Is there a gap in a qubit chain with the move 0100 ↔ 1000?

Each site of an infinite chain has the states |0⟩, |1⟩, and H = Σhᵢ, where hᵢ acts on 4 consecutive sites as 2P₁ + P₂, with orthogonal projectors on
P₁: |0100⟩ − 3|1000⟩
P₂: the span of |0010⟩, |0101⟩, |1111⟩
Bound Δ, the infimum of the positive spectrum over all finite defects and domain walls between zero-energy states.

All bounds are rounded outwards (lower ones down, upper ones up). The percentage width comes from the printed bounds.

The moves conserve the count N(1). Up to period 3, the repeating patterns on which no term acts are 0 and 011.

Upper bounds. H maps a finite defect in such patterns only to other shapes and positions of it, and any positive level among these is at least Δ (z is the Bloch phase per step, tried at ±1). A search of hundreds of defects for low levels gave these examples:
- …000 1 000… only hops, in steps of 1. On it 5H = 15 − 3z − 3z⁻¹. At z = 1 this is 9/5.
- …110110 0 011011… and …101101 010 011011… form a closed class, which stays in place. On it 5H = [[9,−3], [−3,6]]. Here the lowest level is (15 − 3√5)/10 ≤ 0.8292.
- …000 111010 011011… and …000 111100 011011… form a closed class, which stays in place. On it 5H = [[1,−3], [−3,14]]. Here the lowest level is (15 − √205)/10 ≤ 0.0682179.

On 5 sites, h₁+h₂ splits the strings on which it acts into connected classes:
00010 (and 6 more with this spectrum): 1
00100 01000 10000: [[6,−3,0], [−3,10,−3], [0,−3,9]]/5, characteristic polynomial 25x³ − 125x² + 186x − 81, eigenvalues 0.783, 1.55, 2.66
00101 (and 1 more with this spectrum): 2
01001 10001 (and 1 more with this spectrum): [[1,−3], [−3,9]]/5, eigenvalues 0, 2

On 7 sites, h₁+h₂+h₃+h₄ has these lowest classes:
0000100 0001000 0010000 0100000 1000000: [[6,−3,0,0,0], [−3,15,−3,0,0], [0,−3,15,−3,0], [0,0,−3,10,−3], [0,0,0,−3,9]]/5, characteristic polynomial (5x − 6)(125x⁴ − 1225x³ + 4245x² − 6066x + 2916), eigenvalues 0.993, 6/5, 2.19, 2.83, …
0001001 0010001 0100001 1000001: [[6,−3,0,0], [−3,15,−3,0], [0,−3,10,−3], [0,0,−3,9]]/5, characteristic polynomial 25x⁴ − 200x³ + 552x² − 621x + 243, eigenvalues 0.954, 1.27, 2.32, 3.45
0010011 0100011 1000011 (and 2 more with this spectrum): [[6,−3,0], [−3,10,−3], [0,−3,9]]/5, characteristic polynomial 25x³ − 125x² + 186x − 81, eigenvalues 0.783, 1.55, 2.66
0100100 0101000 0110000 1000100 1001000 1010000 1100000: [[7,−3,0,−3,0,0,0], [−3,15,−3,0,0,0,0], [0,−3,9,0,0,0,0], [−3,0,0,15,−3,0,0], [0,0,0,−3,15,−3,0], [0,0,0,0,−3,10,−3], [0,0,0,0,0,−3,9]]/5, eigenvalues 0.971, 1.20, 1.62, 2.19, …
0101001 0110001 (and 1 more with this spectrum): [[6,−3], [−3,9]]/5, characteristic polynomial 5x² − 15x + 9, eigenvalues (15 − 3√5)/10, (15 + 3√5)/10
1110100 1111000: [[1,−3], [−3,14]]/5, characteristic polynomial 5x² − 15x + 1, eigenvalues (15 − √205)/10, (15 + √205)/10

Lower bounds. Let εₘ be the least nonzero level of m consecutive terms with open ends. Terms more than 3 apart commute, so their products are ≥ 0, and ‖h‖ ≤ 2. Squaring the block and adding its translates, as Knabe did, then gives Δ ≥ (mεₘ − 3² × 2)/(m − 3), which no length below makes positive. More flexibly, a semidefinite program makes Σᵢⱼhᵢhⱼ/(m − |i − j|) − γΣhᵢ/m + Y⊗1 − 1⊗Y ≥ 0 on the block, where Y acts on the excited states of m − 1 terms, within each class of strings that they connect. Over all translates Y cancels and only distant products are missing, so H² ≥ γH and Δ ≥ γ.
m | largest matrix | εₘ ≥ | in the class of | unknowns in Y | γ | seconds
4 | 7 | 0.0682 | 1110100 | 51 | none | 0.1
5 | 12 | 0.0682 | 01110100 | 143 | 0.0682178 | 0.9
6 | 18 | 0.0682 | 001110100 | – | not run | 0.1
7 | 30 | 0.0682 | 0001110100 | – | not run | 0.3
8 | 55 | 0.0682 | 00001110100 | – | not run | 0.6
9 | 88 | 0.0682 | 000001110100 | – | not run | 1

What mattered at m = 5. Each version of that inequality is limited by a worst block state (uncertified), whose products at distance 0, 1, … add up to about the best γ, in units of its energy. With Y = 0 it has 29, 29, ≈0, 21, 21% of its energy on successive terms (averaged over degenerate states), whereas Y forces equal shares.
version | % of its energy in the leading parts of h | products by distance | γ
Y = 0 | P₂: 57, P₁: 43 | 1.426, ≈0, ≈0, −3.317, ≈0 | none
no products beyond distance 3 | P₂: 67, P₁: 33 | 1.3254, ≈0, ≈0, −1.2572 | 0.0682178
full | P₂: 67, P₁: 33 | 1.3254, ≈0, ≈0, −1.2572, ≈0 | 0.0682178

So 0.0682178 ≤ Δ ≤ 0.0682179, a width of under 0.001% of the upper bound.